Completing the square for a quartic-plus-sextic potential on the line

(a) A particle on the line has H = −d²/dx² + V with V = 9x⁶ + x⁴ (ħ²/2m = 1). E₀ is its lowest energy. Bound E₀ from below by factorizing H, and from above by a trial state.
(b) As in (a), with V = 9x⁶ + 4x⁴.

Bounds are rounded outwards (lower ones down, upper ones up). Gaps, and the percentages by which bounds miss, come from the rounded numbers as printed.

(a) The ground state has no node, so work among even states. By symmetry all formulas are written for x > 0.

For real W(x), integrating ‖ψ′ + Wψ‖² by parts gives H = A†A + U, with A = d/dx + W and U = V + W′ − W² (W(0) = 0 leaves no boundary term). As A†A ≥ 0, E₀ ≥ inf U, and a number lies under U if the difference can be written with no negative term.

With W = ax, U = 9x⁶ + x⁴ − a²x² + a, and inf U is largest near a = 1.71. For W = 2x,
  W′ = 2 and W² = 4x²
  U = 9x⁶ + x⁴ − 4x² + 2
  U − 13/12 = 9x⁶ + x⁴ − 4x² + 11/12 = (x² − 1/3)²(9x² + 6) + (x² − 1/2)² ≥ 0
so E₀ ≥ 13/12 > 1.083.

With W = bx³ + ax, U = (9 − b²)x⁶ + (1 − 2ab)x⁴ + (3b − a²)x² + a, and inf U is largest near a = 1.95 and b = 1.79. For W = 9x³/5 + 39x/20,
  W′ = 27x²/5 + 39/20 and W² = 81x⁶/25 + 351x⁴/50 + 1521x²/400
  U = 144x⁶/25 − 301x⁴/50 + 639x²/400 + 39/20
  U − 39/20 = 144x⁶/25 − 301x⁴/50 + 639x²/400 = (144/25)x²(x² − 301/576)² + 283x²/11520 ≥ 0
so E₀ ≥ 39/20 = 1.95.

Upper bound. The mean energy of any trial state is at least E₀. The state ψ = e^(−ax²/2) has ⟨xⁿ⁺²⟩/⟨xⁿ⟩ = (n + 1)/(2a), and kinetic energy a/2. So ⟨H⟩ = a/2 + 135/(8a³) + 3/(4a²), which has a minimum near a = 3.25, and a = 3 gives E₀ ≤ 3/2 + 5/8 + 1/12 = 53/24 < 2.209.

A more flexible state does better. Take ψ = (1 + 5x²/3)φ with φ = e^(−5x²/2), so that ψ′/φ = −25x³/3 − 5x/3. Averaging over the normalized φ², ⟨xⁿ⁺²⟩/⟨xⁿ⟩ = (n + 1)/10, so ⟨x²⟩ = 1/10, ⟨x⁴⟩ = 3/100, ⟨x⁶⟩ = 3/200, ⟨x⁸⟩ = 21/2000 and ⟨x¹⁰⟩ = 189/20000. Then
  norm = ⟨25x⁴/9 + 10x²/3 + 1⟩ = 1/12 + 1/3 + 1 = 17/12
  kinetic = ⟨625x⁶/9 + 250x⁴/9 + 25x²/9⟩ = 25/24 + 5/6 + 5/18 = 155/72
  potential = ⟨25x¹⁰ + 295x⁸/9 + 37x⁶/3 + x⁴⟩ = 189/800 + 413/1200 + 37/200 + 3/100 = 1909/2400
and E₀ ≤ (155/72 + 1909/2400)/(17/12) = 21227/10200 < 2.082.

So 1.950 ≤ E₀ ≤ 2.082, a gap of 6.4% of the zero-point energy. Numerically (uncertified) E₀ ≈ 2.0619. On the same scale the lower bounds 1.083 and 1.950 miss it by 47% and 5.4%, and the upper bounds 2.209 and 2.082 by 7.1% and 0.97%. In the numerical state, and for the last W, ⟨A†A⟩ makes up 6% of E₀ − 39/20 and ⟨U − 39/20⟩ the other 94%.

(b) With W = ax, U = 9x⁶ + 4x⁴ − a²x² + a, and inf U is largest near a = 1.95. For W = 2x,
  W′ = 2 and W² = 4x²
  U = 9x⁶ + 4x⁴ − 4x² + 2
  U − 11/8 = 9x⁶ + 4x⁴ − 4x² + 5/8 = 9x²(x² − 1/3)² + 10(x² − 1/4)² ≥ 0
so E₀ ≥ 11/8 = 1.375.

With W = bx³ + ax, U = (9 − b²)x⁶ + (4 − 2ab)x⁴ + (3b − a²)x² + a, and inf U is largest near a = 2.20 and b = 1.99. For W = 2x³ + 11x/5,
  W′ = 6x² + 11/5 and W² = 4x⁶ + 44x⁴/5 + 121x²/25
  U = 5x⁶ − 24x⁴/5 + 29x²/25 + 11/5
  U − 11/5 = 5x⁶ − 24x⁴/5 + 29x²/25 = 5x²(x² − 12/25)² + x²/125 ≥ 0
so E₀ ≥ 11/5 = 2.2.

Upper bound. The state ψ = e^(−ax²/2) has ⟨xⁿ⁺²⟩/⟨xⁿ⟩ = (n + 1)/(2a), and kinetic energy a/2. So ⟨H⟩ = a/2 + 135/(8a³) + 3/a², which has a minimum near a = 3.46, and a = 7/2 gives E₀ ≤ 7/4 + 135/343 + 12/49 = 3277/1372 < 2.389.

A more flexible state does better. Take ψ = (1 + 3x²/2)φ with φ = e^(−21x²/8), so that ψ′/φ = −63x³/8 − 9x/4. Averaging over the normalized φ², ⟨xⁿ⁺²⟩/⟨xⁿ⟩ = 2(n + 1)/21, so ⟨x²⟩ = 2/21, ⟨x⁴⟩ = 4/147, ⟨x⁶⟩ = 40/3087, ⟨x⁸⟩ = 80/9261 and ⟨x¹⁰⟩ = 160/21609. Then
  norm = ⟨9x⁴/4 + 3x² + 1⟩ = 3/49 + 2/7 + 1 = 66/49
  kinetic = ⟨3969x⁶/64 + 567x⁴/16 + 81x²/16⟩ = 45/56 + 27/28 + 27/56 = 9/4
  potential = ⟨81x¹⁰/4 + 36x⁸ + 21x⁶ + 4x⁴⟩ = 360/2401 + 320/1029 + 40/147 + 16/147 = 6064/7203
and E₀ ≤ (9/4 + 6064/7203)/(66/49) = 89083/38808 < 2.296.

So 2.200 ≤ E₀ ≤ 2.296, a gap of 4.2% of the zero-point energy. Numerically (uncertified) E₀ ≈ 2.2758. On the same scale the lower bounds 1.375 and 2.200 miss it by 40% and 3.3%, and the upper bounds 2.389 and 2.296 by 5.0% and 0.89%. In the numerical state, and for the last W, ⟨A†A⟩ makes up 4% of E₀ − 11/5 and ⟨U − 11/5⟩ the other 96%.